Freezing one spin at a time: a lower bound for a 12-site piece of the triangular lattice in the Hubbard model

The sites, with one orbital each, lie on a triangular grid:

 1   2       3   4
   5   6   7   8
     9      10
      11  12

The 18 nearest-neighbour bonds are 1–2, 3–4, 5–6–7–8, 11–12, 1–5, 2–5, 2–6, 3–7, 3–8, 4–8, 5–9, 6–9, 7–10, 8–10, 9–11 and 10–12. The Hamiltonian is H = −t Σ hᵢⱼ + U Σ nᵢ↑nᵢ↓, where hᵢⱼ = Σσ (c†ᵢσ cⱼσ + h.c.) hops along a bond. Here t = 1 and U = 2, so energies are in units of t.

We bound E₀, the lowest energy of this finite lattice model with six electrons, from below using only 12×12 matrices.

Bounds are rounded outwards (lower ones down, upper ones up), unless marked “about”. Gaps and percentages come from the printed numbers.

The one-electron levels are −3.271, −2.791, −1.519, −0.802, −0.618, 0.451, 0.555, 1, 1.339, 1.618, 1.791 and 2.247, so six free electrons close a shell below a gap of 0.717. Minimizing the one-body part and the interaction separately gives about −15.16. From above, the best determinant found gives −13.6019 and a Lanczos vector of spin 0 over 48,400 determinants gives E₀ ≤ −13.9019, a correlation energy of 0.3000.

Every multiplet has a state with three electrons of each spin. Write H = H↑ + H↓, where H↑ has the up spins' one-body terms and half of the interaction. The down electrons don't move in H↑ (a Falicov–Kimball model), so its minimum is found by freezing them on three sites, raising those by 1, and filling the lowest three levels. H↓ has the same minimum. There are 220 patterns, in 110 symmetry classes, and all were bounded in interval arithmetic in <0.01 s. These are the lowest eight and the highest two. A bond is cut if just one of its ends holds a frozen electron.

frozen on | equivalent patterns | bonds cut | moving electrons there | energy ≥
{1, 4, 9} | 2 | 7 | 0.30 | −7.1795
{1, 2, 4} | 2 | 5 | 0.30 | −7.1686
{1, 4, 6} | 2 | 8 | 0.36 | −7.1427
{1, 7, 9} | 2 | 9 | 0.37 | −7.1071
{1, 9, 10} | 2 | 8 | 0.37 | −7.1029
{1, 2, 9} | 2 | 6 | 0.38 | −7.0989
{1, 4, 5} | 2 | 6 | 0.38 | −7.0983
{4, 6, 9} | 2 | 7 | 0.37 | −7.0966
{3, 8, 11} | 2 | 7 | 0.62 | −6.8383
{5, 8, 11} | 2 | 10 | 0.58 | −6.8331

With {1, 4, 9} frozen, the filled levels are −3.155, −2.611 and −1.413, and the next is −0.462. Before rounding, the filled levels add up to the table's first energy, so E₀ ≥ 2×(−7.1795) = −14.3590. That closes 64% of the distance from −15.16 to the upper bound and leaves 152% of the correlation energy.

Nothing yet makes the frozen and the moving electrons share one density, as the two spins do at Sᶻ = 0 in any multiplet. Adding Σ wᵢ(nᵢ↑ − nᵢ↓) to H↑ and subtracting it from H↓ leaves H unchanged, and keeps the halves mirror images. A moving electron now pays wᵢ and a frozen one −wᵢ. The table gives mean densities per spin and site for the pattern above, each rounded on its own, and tuned values of w, with w₁ = 0.

equivalent sites | frozen | moving | trial state | w
1, 4 | 1 | 0.09 | 0.18 | 0
2, 3 | 0 | 0.25 | 0.25 | 0.09
5, 8 | 0 | 0.32 | 0.29 | 0.15
6, 7 | 0 | 0.26 | 0.24 | 0.09
9, 10 | 1/2 | 0.20 | 0.24 | 0.05
11, 12 | 0 | 0.39 | 0.31 | 0.11

lowest patterns now | bonds cut | filled levels' sum ≥ | Σw over the pattern | energy ≥
{8, 9, 11} | 7 | −6.6901 | 0.31 | −7.0001
{5, 9, 11} | 5 | −6.6853 | 0.31 | −6.9953
{6, 9, 11} | 5 | −6.7451 | 0.25 | −6.9951
{7, 9, 11} | 7 | −6.7449 | 0.25 | −6.9949
{2, 8, 11} | 9 | −6.6448 | 0.35 | −6.9948
{5, 8, 11} | 10 | −6.5838 | 0.41 | −6.9938

So E₀ ≥ 2×(−7.0001) = −14.0002, and the gap shrinks by 78%, to 33% of the correlation energy. For other U and electron numbers N the same steps give:

U | N | a lowest pattern at w = 0 | bonds cut | E₀ ≥ | with tuned w | E₀ ≤ (determinant)
−4 | 6 | {5, 8, 11} | 10 | −20.793 | −20.390 | −18.878
0.5 | 6 | {1, 4, 9} | 7 | −14.917 | −14.809 | −14.767
4 | 6 | {1, 4, 9} | 7 | −13.869 | −13.357 | −12.190
8 | 6 | {1, 2, 4} | 5 | −13.376 | −12.729 | −10.158
16 | 6 | {1, 2, 4} | 5 | −12.993 | −12.330 | −8.675
2 | 2 | {11} | 2 | −6.521 | −6.395 | −6.319
2 | 4 | {11, 12} | 2 | −12.071 | −11.452 | −11.288
2 | 8 | {1, 4, 6, 7} | 10 | −15.131 | −14.860 | −14.131
2 | 10 | {2, 3, 5, 6, 8} | 10 | −14.951 | −14.669 | −13.751
2 | 12 | {2, 3, 5, 8, 10, 11} | 13 | −12.742 | −12.317 | −11.100